Charge transfer with seven strictly correlated electrons on 9 sites of a simple cubic lattice

A finite lattice model has seven electrons, at most two per site. The sites are A (0,0,0), B (0,1,0), C (1,1,0), D (0,2,0), E (3,0,0), F (4,0,0), G (3,1,0), H (4,1,0), J (4,1,1). The Coulomb pair energy 60/r is rounded to w = 60, 42, 35, 30, 27, 20, 19, 17, 15, 15, 14, 13 at squared distances r² = 1, 2, 3, 4, 5, 9, 10, 13, 16, 17, 18, 20. A pair on one site has w = 90. For 0 ≤ x ≤ 1 the mean occupations are ρ = A x, B x, C 0.5, D 0.3, E 1.6 − x, F 1, G 1, H 1, J 1.6 − x. A plan is a mixture of configurations (lists of occupied sites) with these means, and V(x) is the least mean repulsion of any plan.

The pair energies are
   A  B  C  D  E  F  G  H  J
A 90 60 42 30 20 15 19 15 14
B    90 60 60 19 15 20 15 15
C       90 42 27 19 30 20 19
D          90 17 13 19 15 14
E             90 60 60 42 35
F                90 42 60 42
G                   90 60 42
H                      90 60
J                         90

Lower bounds. For a potential u on the sites, let c be the least of repulsion minus summed u over the 2304 configurations. Averaging over a plan gives V(x) ≥ c + Σ u_i ρ_i(x), a line of slope u_A + u_B − u_E − u_J. Each u below is optimal at the stated x, and a configuration that attains c is in brackets.
1. At x = 0, u = (8, 8, 47, 0, 235, 212, 222, 230, 209) has c = 893 − 1351 = −458 (AEEFGHJ) and Σuρ = 1397.9 − 428x, so V ≥ 939.9 − 428x.
2. At x = 1, u = (22, 53, 44, 0, 90, 103, 100, 111, 54) has c = 720 − 523 = 197 (ABCEFGH) and Σuρ = 566.4 − 69x, so V ≥ 763.4 − 69x.
3. Lines 1 and 2 cross at x ≈ 0.49, where u = (5, 24, 49, 0, 180, 160, 166, 178, 158) has c = 743 − 896 = −153 (ACEFGHJ) and Σuρ = 1069.3 − 309x, so V ≥ 916.3 − 309x.
4. Lines 1 and 3 cross at x ≈ 0.20, where u = (8, 8, 47, 0, 199, 176, 186, 194, 173) has c = 694 − 936 = −242 (ADEFGHJ) and Σuρ = 1174.7 − 356x, so V ≥ 932.7 − 356x.
5. Lines 2 and 3 cross at x ≈ 0.64, where u = (17, 36, 49, 0, 111, 124, 122, 133, 76) has c = 730 − 619 = 111 (ABEFGHJ) and Σuρ = 702.7 − 134x, so V ≥ 813.7 − 134x.
6. Lines 3 and 4 cross at x ≈ 0.35, where u = (5, 14, 49, 0, 190, 170, 177, 188, 168) has c = 743 − 947 = −204 (ACEFGHJ) and Σuρ = 1132.3 − 339x, so V ≥ 928.3 − 339x.
7. Lines 3 and 5 cross at x ≈ 0.59, where u = (17, 36, 49, 0, 180, 160, 166, 178, 158) has c = 730 − 895 = −165 (ABEFGHJ) and Σuρ = 1069.3 − 285x, so V ≥ 904.3 − 285x.
8. Lines 2 and 5 cross at x ≈ 0.77, where u = (21, 52, 53, 0, 99, 112, 110, 122, 64) has c = 731 − 581 = 150 (ABCEFHH) and Σuρ = 631.3 − 90x, so V ≥ 781.3 − 90x.
9. Lines 4 and 6 cross at x ≈ 0.26, where u = (5, 10, 49, 0, 194, 170, 181, 189, 168) has c = 743 − 956 = −213 (ACEFGHJ) and Σuρ = 1143.7 − 347x, so V ≥ 930.7 − 347x.
10. Lines 5 and 8 cross at x ≈ 0.74, where u = (5, 36, 37, 0, 99, 112, 110, 122, 64) has c = 730 − 548 = 182 (ABEFGHJ) and Σuρ = 623.3 − 122x, so V ≥ 805.3 − 122x.
11. Lines 2 and 8 cross at x ≈ 0.85, where u = (21, 52, 43, 0, 89, 102, 100, 111, 54) has c = 684 − 483 = 201 (ABCFGHJ) and Σuρ = 563.3 − 70x, so V ≥ 764.3 − 70x.
12. Lines 4 and 9 cross at x ≈ 0.22, where u = (3, 8, 47, 0, 194, 170, 181, 189, 168) has c = 694 − 905 = −211 (ADEFGHJ) and Σuρ = 1142.7 − 351x, so V ≥ 931.7 − 351x.

Upper bounds. At both ends, and wherever the highest line changes, a plan attains it:
x = 0: 0.4 CEFGHJJ + 0.3 DEEFGHJ + 0.2 EEFGHJJ + 0.1 CEEFGHJ costs 0.4·906 + 0.3·885 + 0.2·1094 + 0.1·932 = 939.9.
Lines 1 and 4, x = 7.2/72 = 0.1: 0.5 CEFGHJJ + 0.3 DEEFGHJ + 0.1 AEEFGHJ + 0.1 BEEFGHJ costs 0.5·906 + 0.3·885 + 0.1·893 + 0.1·893 = 897.1.
Lines 4 and 12, x = 1/5 = 0.2: 0.4 CEFGHJJ + 0.2 ADEFGHJ + 0.2 BEEFGHJ + 0.1 CEEFGHJ + 0.1 DEEFGHJ costs 0.4·906 + 0.2·694 + 0.2·893 + 0.1·932 + 0.1·885 = 861.5.
Lines 12 and 9, x = 1/4 = 0.25: 0.35 CEFGHJJ + 0.25 ADEFGHJ + 0.25 BEEFGHJ + 0.1 CEEFGHJ + 0.05 CDEFGHJ costs 0.35·906 + 0.25·694 + 0.25·893 + 0.1·932 + 0.05·738 = 843.95.
Lines 9 and 6, x = 2.4/8 = 0.3: 0.3 BEEFGHJ + 0.3 CEFGHJJ + 0.2 ADEFGHJ + 0.1 ACEFGHJ + 0.1 CDEFGHJ costs 0.3·893 + 0.3·906 + 0.2·694 + 0.1·743 + 0.1·738 = 826.6.
Lines 6 and 3, x = 12/30 = 0.4: 0.3 ACEFGHJ + 0.2 BEEFGHJ + 0.2 BEFGHJJ + 0.2 CDEFGHJ + 0.1 ADEFGHJ costs 0.3·743 + 0.2·893 + 0.2·871 + 0.2·738 + 0.1·694 = 792.7.
Lines 3 and 7, x = 12/24 = 0.5: 0.3 ADEFGHJ + 0.3 BCEFGHJ + 0.2 ACEFGHJ + 0.1 BEEFGHJ + 0.1 BEFGHJJ costs 0.3·694 + 0.3·762 + 0.2·743 + 0.1·893 + 0.1·871 = 761.8.
Lines 7 and 5, x = 90.6/151 = 0.6: 0.4 BCEFGHJ + 0.3 ADEFGHJ + 0.2 ABEFGHJ + 0.1 ACEFGHJ costs 0.4·762 + 0.3·694 + 0.2·730 + 0.1·743 = 733.3.
Lines 5 and 10, x = 8.4/12 = 0.7: 0.4 ABEFGHJ + 0.3 BCEFGHJ + 0.1 ACDEFGH + 0.1 ACDFGHJ + 0.1 ADEFGHJ costs 0.4·730 + 0.3·762 + 0.1·667 + 0.1·632 + 0.1·694 = 719.9.
Lines 10 and 8, x = 24/32 = 0.75: 0.45 ABEFGHJ + 0.2 BCEFGHJ + 0.15 ACDEFGH + 0.15 ACDFGHJ + 0.05 BBEFGHJ costs 0.45·730 + 0.2·762 + 0.15·667 + 0.15·632 + 0.05·761 = 713.8.
Lines 8 and 11, x = 17/20 = 0.85: 0.35 ABEFGHJ + 0.25 ACDEFGH + 0.2 ABCFGHJ + 0.15 BBEFGHJ + 0.05 ACDFGHJ costs 0.35·730 + 0.25·667 + 0.2·684 + 0.15·761 + 0.05·632 = 704.8.
Lines 11 and 2, x = 0.9: 0.3 ABCFGHJ + 0.3 ABEFGHJ + 0.2 ACDEFGH + 0.1 ABDEFGH + 0.1 BBEFGHJ costs 0.3·684 + 0.3·730 + 0.2·667 + 0.1·676 + 0.1·761 = 701.3.
x = 1: 0.4 ABCFGHJ + 0.3 ABDEFGH + 0.2 ABEFGHJ + 0.1 ABCEFGH costs 0.4·684 + 0.3·676 + 0.2·730 + 0.1·720 = 694.4.
Mixing neighbouring plans attains it in between, so V is exact throughout. Its greatest sag below its end-to-end chord is 59.3, and relative to that the largest gap was 59% with 2 lines, 15% with 3 or 4, 3.5% with 5 or 6, 2.8% with 7, 0.74% with 8 or 9 and 0.19% with 10 or 11.

At a kink two potentials are optimal, so their difference stops a combination of counts n from fluctuating:
x | slope | in every optimal plan
0.1 | −428 → −356 | n(ABCD) = 1
0.2 | −356 → −351 | 5n(BCD) − n(F) = 4
0.25 | −351 → −347 | n(ABC) = 1
0.3 | −347 → −339 | 4n(B) − n(H) − 4n(EG) = −9
0.4 | −339 → −309 | 20n(B) + 10n(ACD) − n(G) = 19
0.5 | −309 → −285 | n(AB) = 1
0.6 | −285 → −134 | 82n(J) + 69n(E) + 45n(H) + 44n(G) + 36n(F) = 276, and also n(E) = 1
0.7 | −134 → −122 | 12n(BD) + n(H) = 13
0.75 | −122 → −90 | n(ABC) = 2
0.85 | −90 → −70 | 10n(ABD) − n(H) = 19
0.9 | −70 → −69 | n(DGHJ) = 3
For any bias b between −285 and −134, V(x) − bx is least at x = 0.6.